O(3) quantum rotors on the hexagonal close-packed lattice

Each site of the infinite hexagonal close-packed lattice has a unit vector n with 3 components, whose squared angular momentum L² has levels l(l + 1). A site has 6 in-plane bonds and 6 interlayer bonds.
H = ½ Σ L_i² − 0.2 Σ_in-plane n_i·n_j − 0.4 Σ_interlayer n_i·n_j.
Bound the ground-state energy per site, e.

Bounds are rounded outwards (lower ones down, upper ones up). Gaps come from the printed bounds.

Write the coupling as −1.8n·γn, where the matrix γ has 1/18 on in-plane bonds and 1/9 on interlayer bonds. Then −1 ≤ γ ≤ 1, and dropping L² gives e ≥ −1.8. Next give each bond the share |γ_ij| of its ends' kinetic energy. Its ground state is rotation invariant, and there it is |γ_ij| times the pendulum L² − 3.6 cos θ, with cos θ = n_i·n_j, which is tridiagonal on the zonal harmonics C_l, since cos θ C_l = ((l + 1)C_(l+1) + l C_(l−1))/(2l + 1). Its off-diagonal entries are negative, so putting any positive numbers in place of the C_l bounds it by the least ratio of a row's value to its C_l. Successive ratios C_l/C_(l−1) = 0.404, 0.2, 0.117, 0.0823, 1, 1, … give at least −1.455. The shares add up to ½ per site, so e ≥ −0.728.

Completing a square gives L_i² ≥ div F_i − F_i² for any tangent field F_i. For a matrix B = b(γ), let F_i be the part of (Bn)_i tangent to the sphere, and s = n_i·(Bn)_i. Then L_i² ≥ 2(B_ii − s) + s² − (Bn)_i², and s² − 2s ≥ −1. What is left of H is a quadratic form in unit vectors, which its extreme eigenvalue bounds, so
e ≥ tr b − 1/2 − ½ max(b² + 3.6γ),
with the trace taken per site and the maximum over −1 ≤ γ ≤ 1. Closed walks, with steps u = 1/18 and v = 1/9, give tr γ² = 6u² + 6v² = 5/54, tr γ³ = 12u³ + 36uv² = 13/486, tr γ⁴ = 90u⁴ + 360u²v² + 90v⁴ = 55/1944, tr γ⁵ = 360u⁵ + 2520u³v² + 1440uv⁴ = 155/8748 and tr γ⁶ = 2040u⁶ + 18900u⁴v² + 19440u²v⁴ + 1860v⁶ ≈ 0.0149, while tr γ = 0.
b = 1.68 − 1.07γ has tr b = 1.68 and b² + 3.6γ = 2.8224 + 0.0048γ + 1.1449γ² ≤ 3.973, so e ≥ −0.807.
b = 1.9 − 1.03γ − 0.72γ² has tr b ≈ 1.83333 and b² + 3.6γ = 3.61 − 0.314γ − 1.6751γ² + 1.4832γ³ + 0.5184γ⁴ ≤ 3.624, so e ≥ −0.479.
b = 1.901 − 0.961γ − 0.499γ² − 0.323γ³ has tr b ≈ 1.84616 and b² + 3.6γ = 3.613801 − 0.053722γ − 0.973677γ² − 0.268968γ³ + 0.869807γ⁴ + 0.322354γ⁵ + 0.104329γ⁶ ≤ 3.6146, so e ≥ −0.462.
The spherical model's b = √(3.6 − 3.6γ) has tr b ≥ 1.8671 by Gauss quadrature, so e ≥ −0.433, which is the spin-wave energy less 1/2.

From above, independent rotors with |ψ|² = exp(κ cos θ) have ⟨cos θ⟩ = m(κ) = coth κ − 1/κ and energy ¼κm − 1.8m². At κ = 3, m = 0.6716 and e ≤ −0.308. If |ψ|² is the distribution of the directions of correlated Gaussian vectors, the bound is only −0.175.

The table collects the lower bounds, by the degree of b. Gaps to −0.308 are relative to the best trial state's |e|, 0.308.
method | e ≥ | gap | seconds
single bonds | −0.728 | 136% | –
degree 1 | −0.807 | 162% | 0.005
degree 2 | −0.479 | 56% | 0.009
degree 3 | −0.462 | 50% | 0.01
degree 5 | −0.440 | 43% | 0.02
degree 8 | −0.434 | 41% | 0.07
square root | −0.433 | 41% | 0.1
So −0.433 ≤ e ≤ −0.308. Second-order perturbation theory gives −(3 × 0.04 + 3 × 0.16)/6 ≈ −0.100, above a trial state. Spin waves give −1.8 + 1.867 ≈ 0.07, above a trial state.

With N components, the coupling scaled as N(N − 1), and the better lower bound's gap relative to the size of the upper bound:
N | factor | e ≥ (bonds) | e ≥ (square root) | e ≤ | state | gap
2 | 1/3 | −0.254 | −0.187 | −0.118 | product | 58%
5 | 10/3 | −2.340 | −1.183 | −0.910 | product | 30%
9 | 12 | −8.24 | −3.73 | −3.01 | product | 24%
16 | 40 | −27.09 | −11.56 | −9.81 | Gaussian | 18%
32 | 496/3 | −111.06 | −45.60 | −42.01 | Gaussian | 8.5%